Ring puckering of spiro[2.3]hexane

Let x measure the puckering of the four-membered ring in spiro[2.3]hexane (SMILES C1CC2(C1)CC2), as mass-weighted distance from planarity along a relaxed path, in units of 2.2 √u Å. In cm⁻¹, on the whole line,

H = −3.48 d²/dx² + V, V = −732.4x² + 320.3x⁴ + 33.8x⁶.

V was fitted to MP2/def2-TZVP energies for |x| ≤ 1.5 (rms error 1 cm⁻¹); the rounded numbers define H. Bound the lowest even and odd levels, E₀ and E₁, and their difference δ. All claims are about this model, not about experiment.

Bounds, including derived ones and any figure marked "at most", are rounded outwards (lower ones down, upper ones up). Widths, ratios and the percentage come from the printed numbers.

V has minima of −378.35 at x = ±0.994, with harmonic quantum 152.1. A tangent to V as a function of x² is an oscillator that lies under it:

V ≈ −379.27 + 0.923738x² + (387.2 + 33.8x²)(x² − 0.9897)².

Dropping the last term gives E₀ ≥ −377.5, from −379.27 + √(3.48·0.923738). That falls short of the best upper bound below by 99% of the zero-point energy, 73.99. The tangent at x² = 0.998 gives E₁ ≥ −370.5, from −386.22 + 3√(3.48·7.91361).

Bazley and Fox keep part of what was dropped: R² ≥ RPR for any projector P. For that take

V = −1619.9514 + 850.794x² + (448.74 + 33.8x²)(x² − 1.9)².

Its oscillator has states |n⟩ at −1619.9514 + 54.4129(2n + 1), and R = x² − 1.9 has ⟨n|R|n⟩ = 0.03198(2n + 1) − 1.9 and ⟨n + 2|R|n⟩ = 0.03198√((n + 1)(n + 2)). The rest of V is 448.74R² + 33.8(xR)². With P on the first N states of a given parity (in the last square, on x times those), only finitely many levels move. For N = 1, R|0⟩ = −1.868|0⟩ + 0.04522|2⟩ and xR|1⟩ = −0.3226|0⟩ − 0.432|2⟩ + 0.02801|4⟩, so the even block is

[3.9, −33.2, −0.3; −33.2, −1340.7, −0.4; −0.3, −0.4, −1130.2],

with lowest eigenvalue at least −1342; the first unmoved even level is −912.6. The smaller of the two bounds E₀, and is still below the tangent bound. Upper ends in the table are Ritz values in the same N + 2 states.

N | E₀ | E₁ | δ | width/final δ | time
1 | [−1342, −126] | [−1234, −164] | [−1108, 1178] | 1600000 | 7 ms
2 | [−1121, −199] | [−1013, −229] | [−814, 892] | 1200000 | 7 ms
4 | [−688, −287] | [−584, −296] | [−297, 392] | 490000 | 10 ms
6 | [−319, −304] | [−305.5, −304.3] | [−2, 15] | 12000 | 10 ms
8 | [−304.86, −304.34] | [−304.54, −304.35] | [−0.20, 0.51] | 510 | 10 ms
10 | [−304.3606, −304.3561] | [−304.3587, −304.3549] | [−0.0026, 0.0057] | 5.9 | 10 ms
12 | [−304.356437, −304.356382] | [−304.355058, −304.354990] | [0.00132, 0.00145] | 0.093 | 10 ms
14 | [−304.3563901, −304.3563886] | [−304.3549936, −304.3549920] | [0.0013950, 0.0013981] | 0.0022 | 20 ms
16 | [−304.356388862, −304.356388818] | [−304.354992126, −304.354992075] | [0.001396692, 0.001396787] | 6.8×10⁻⁵ | 20 ms

The two brackets separate at N = 12. At N = 6 the lower bound on E₀ is off by at most 15 and the upper one by at most 0.36. The last row also gives E₂ in [−166.74040, −166.74039] and E₃ in [−166.55272, −166.55271]. Since E₀ < V(0) = 0, the ground state of spiro[2.3]hexane dips at planarity; the higher eigenvalues of the last row's matrices show that exactly 6 levels lie below the barrier. The splitting is 41.871 to 41.875 MHz. E₃ − E₂ is 130 times δ. The semiclassical estimate 152.1·exp(−10.403)/√(eπ) = 0.00158, with the barrier integral at the harmonic level, is 1.13 times δ.

With the same V and other masses, and R chosen afresh for each:

change | kinetic coefficient | N | E₀ | δ | lower end/0.001396692
D for H throughout | 2.32 | 21 | [−317.609, −317.608] | [5.5985×10⁻⁵, 5.5986×10⁻⁵] | 0.0401
T for H throughout | 1.75 | 24 | [−325.433, −325.432] | [3.9736×10⁻⁶, 3.9737×10⁻⁶] | 0.00285

Gaps and ratios use the printed bounds unless stated. Intermediate decimals and uncertified values are each rounded from full precision. The final bounds are the row N = 16, and the worked block is the row N = 1.